Diamagnetism and the Landau bound combined

(a) A particle in the plane has H = Π² + V, where Π = p − A and ħ = 2m = 1. The field curl A is B = r² + 4, and V = 2r⁴. Enclose its lowest energy E₀ over all angular momenta.
(b) As in (a), with B = 4r² + 4.

Bounds are rounded outwards (lower ones down, upper ones up). Gaps and percentages come from the rounded numbers as printed.

(a) As [Π₁, Π₂] = iB, Π² − B is a square. By the diamagnetic inequality also Π² ≥ div W − W² for any radial field W, with div W = W′ + W/r. Mixing them in shares θ and 1 − θ gives H ≥ U = V + θB + (1 − θ)(div W − W²).

θ = 1 has U = 2r⁴ + r² + 4, and so E₀ ≥ 4.

θ = 0 with W = r²/3 + 4r/3 has
  U = 2r⁴ + (−r⁴/9 − 8r³/9 − 16r²/9 + r + 8/3) = 17r⁴/9 − 8r³/9 − 16r²/9 + r + 8/3
  U − 21/8 = 17r⁴/9 − 8r³/9 − 16r²/9 + r + 1/24 = (r − 3/4)²(17r²/9 + 35r/18 + 2/27) + r²/432 + 5r/288 ≥ 0
so E₀ ≥ 21/8 = 2.625.

θ = 9/10 with W = r² + 4r has
  U = 2r⁴ + (9/10)(r² + 4) + (1/10)(−r⁴ − 8r³ − 16r² + 3r + 8) = 19r⁴/10 − 4r³/5 − 7r²/10 + 3r/10 + 22/5
  U − 87/20 = 19r⁴/10 − 4r³/5 − 7r²/10 + 3r/10 + 1/20 = (r − 3/5)²(19r²/10 + 35r/27 + 5/36) + 124r³/675 + 49r²/1500 ≥ 0
so E₀ ≥ 87/20 = 4.35.

Upper bound. Take A azimuthal, of size r³/4 + 2r. Radial states see the potential r⁶/16 + 3r⁴ + 4r². The state ψ = e^(−ar²/2) has ⟨rⁿ⁺²⟩/⟨rⁿ⟩ = (n + 2)/(2a), and kinetic energy a. So ⟨H⟩ = a + 3/(8a³) + 6/a² + 4/a, which has a minimum near a = 2.88, and a = 3 gives E₀ ≤ 3 + 1/72 + 2/3 + 4/3 = 361/72 < 5.014.

So 4.350 ≤ E₀ ≤ 5.014, a gap of 15% of ⟨Π²⟩ (4.52). Numerically (uncertified) E₀ ≈ 4.9874. On the same scale the lower bounds 4.000, 2.625 and 4.350 miss it by 22%, 52% and 14%, and the upper by 0.59%.

(b) θ = 1 has U = 2r⁴ + 4r² + 4, and so E₀ ≥ 4.

θ = 0 with W = r²/2 + 3r/2 has
  U = 2r⁴ + (−r⁴/4 − 3r³/2 − 9r²/4 + 3r/2 + 3) = 7r⁴/4 − 3r³/2 − 9r²/4 + 3r/2 + 3
  U − 9/4 = 7r⁴/4 − 3r³/2 − 9r²/4 + 3r/2 + 3/4 = r(r − 7/6)²(7r/4 + 31/12) + (67/48)(r − 13/18)² + 341/15552 ≥ 0
so E₀ ≥ 9/4 = 2.25.

θ = 3/4 with W = 4r has
  U = 2r⁴ + (3/4)(4r² + 4) + (1/4)(8 − 16r²) = 2r⁴ − r² + 5
  U − 39/8 = 2r⁴ − r² + 1/8 = 2(r² − 1/4)² ≥ 0
so E₀ ≥ 39/8 = 4.875.

Upper bound. Take A azimuthal, of size r³ + 2r. Radial states see the potential r⁶ + 6r⁴ + 4r². The state ψ = e^(−ar²/2) has ⟨rⁿ⁺²⟩/⟨rⁿ⟩ = (n + 2)/(2a), and kinetic energy a. So ⟨H⟩ = a + 6/a³ + 12/a² + 4/a, which has a minimum near a = 3.51, and a = 7/2 gives E₀ ≤ 7/2 + 48/343 + 48/49 + 8/7 = 3953/686 < 5.763.

So 4.875 ≤ E₀ ≤ 5.763, a gap of 16% of ⟨Π²⟩ (5.39). Numerically (uncertified) E₀ ≈ 5.7124. On the same scale the lower bounds 4.000, 2.250 and 4.875 miss it by 32%, 64% and 16%, and the upper by 0.94%.